Barta's bound for the XY model on a polyhedron of 12 triangles and 9 quadrilaterals

For 17 spins 1/2, H = Σ (−SᵢˣSⱼˣ − SᵢʸSⱼʸ) over 36 bonds: the path 1–2–…–17, 1–4, 1–6, 2–7, 2–13, 3–13, 3–15, 4–15, 5–8, 5–15, 6–8, 7–13, 8–10, 8–17, 9–12, 9–13, 10–17, 11–16, 12–14, 14–16, 15–17. Bound the lowest energy E with total Sᶻ = 1/2, and the step from E to the lowest energy with Sᶻ = 3/2.

Bounds are rounded outwards (lower ones down, upper ones up) unless marked “about”, and the stars' minima are rounded down. Errors and the step's range come from the printed bounds.

Every exchange element is −1/2, though the graph has odd loops, so E ≥ min Hψ/ψ for any ψ > 0 on the 24,310 configurations with 8 spins down. If a counts antiparallel bonds, ψ = 1 has Hψ/ψ = −0.5a. As a is at most 30 and averages 36×2×8×9/(17×16) = 324/17, −15 ≤ E ≤ −9.529.

Take ψ = tᵃ with t = 1.11. Exchanging an antiparallel bond's spins adds −½t^(the change in a) to the diagonal energy. The worst configuration at each a:
a | configurations | down spins of the worst | Hψ/ψ
30 | 1 | {1,3,5,7,9,11,14,17} | −½(6t⁻³ + 24t⁻⁴) ≥ −10.099
28 | 9 | {2,4,6,8,10,12,13,16} | −½(2 + 8t⁻² + 4t⁻³ + 12t⁻⁴ + 2t⁻⁵) ≥ −10.255
27 | 42 | {2,4,6,8,9,11,14,15} | −½(4 + 11t⁻² + 5t⁻³ + 6t⁻⁴ + t⁻⁵) ≥ −10.565
26 | 51 | {1,3,7,8,9,11,14,15} | −½(4 + 16t⁻² + 6t⁻³) ≥ −10.687
25 | 228 | {2,3,6,8,9,11,14,15} | −½(t² + 4 + 2t⁻¹ + 15t⁻² + 3t⁻³) ≥ −10.701
24 | 657 | {1,3,5,8,10,11,13,14} | −½(t² + t + 8 + t⁻¹ + 10t⁻² + 3t⁻³) ≥ −10.777
23 | 1158 | {2,4,5,8,10,11,13,14} | −½(3t² + t + 6 + 3t⁻¹ + 10t⁻²) ≥ −10.813
22 | 2067 | {2,4,5,7,10,12,14,15} | −½(5t² + t + 6 + 2t⁻¹ + 7t⁻² + t⁻³) ≥ −10.743
21 | 3474 | {2,3,5,6,8,10,11,14} | −½(6t² + 3t + 6 + t⁻¹ + 5t⁻²) ≥ −10.841
20 | 3402 | {3,4,7,8,9,10,14,15} | −½(2t³ + 4t² + 12 + 2t⁻²) ≥ −10.644
19 | 3702 | {2,3,5,6,8,10,11,12} | −½(t⁵ + t⁴ + 5t² + t + 8 + t⁻¹ + 2t⁻²) ≥ −10.499
18 | 2731 | {3,5,6,8,9,10,13,14} | −½(t⁴ + 2t³ + 7t² + 7 + t⁻²) ≥ −10.345
17 | 2538 | {3,4,5,6,8,9,11,12} | −½(3t⁴ + t³ + 6t² + 2t + 4 + t⁻¹) ≥ −10.218
16 | 1848 | {4,5,7,8,9,12,13,14} | −½(t⁵ + 5t⁴ + 4t² + t + 5) ≥ −10.157
15 | 1194 | {1,5,6,8,9,12,13,14} | −½(t⁵ + 6t⁴ + 4t² + 2t + 2) ≥ −9.971
14 | 543 | {1,4,5,6,8,9,11,12} | −½(t⁶ + t⁵ + 7t⁴ + t³ + t² + 2 + t⁻¹) ≥ −9.842
13 | 426 | {1,4,5,6,8,9,10,12} | −½(2t⁶ + t⁵ + 5t⁴ + 3t² + t + t⁻¹) ≥ −9.362
12 | 131 | {5…9,12,13,14} | −½(2t⁶ + 2t⁵ + 8t⁴) ≥ −9.628
11 | 102 | {5…12} | −½(2t⁶ + 2t⁵ + 5t⁴ + 2t²) ≥ −8.583
9 | 6 | {1…8} | −½(7t⁴ + 2t²) ≥ −6.546
So E ≥ −10.841. Raising t worsens the row a = 21, and lowering it a = 23. Numerically, those values of a hold 20% and 11% of the true state's weight.

For comparison, a star of d bonds with Sᶻ = m has its lowest level at −Δ/4 − ½√((d+1)²/4 + (Δ² − 1)m²) if |m| ≤ (d − 1)/2, where Δ = 0 is the zz coupling. Its polarized states, at Δd/4, lie higher. H is half the sum of the stars of 3, 4 and 6 bonds around every site, with the minima −4/4, −½√(2.5² − 1×0.5²) and −½√(3.5² − 1×0.5²), so E ≥ ½(−2×1 − 12×1.225 − 3×1.733) = −10.9495.

The eigenvector certifies −10.05927 ≤ E ≤ −10.05926. Barta's and Rayleigh's bounds, each optimized, with parameters counted after symmetry and errors relative to that upper end:
  tᵃ (1 parameter): −10.828 (7.6%) and −9.999 (0.60%)
  a factor per bond and site (7 parameters, 0.1 s): −10.741 (6.8%) and −10.007 (0.52%)
  + pairs at distance 2 (17 parameters, 0.3 s): −10.358 (3.0%) and −10.0532 (0.060%)
  + all pairs (20 parameters, 0.4 s): −10.236 (1.8%) and −10.0574 (0.018%)
Rayleigh's best t is about 1.141, and at its unrounded value Barta's bound is about −11.0.

With 7 spins down, such functions give [−9.929, −9.7713]. So by them alone the step lies between −9.929 + 10.0574 = 0.1284 and −9.7713 + 10.236 = 0.4647. That sector's eigenvector certifies [−9.77265, −9.77264], and the two eigenvectors narrow the difference to [0.28661, 0.28663].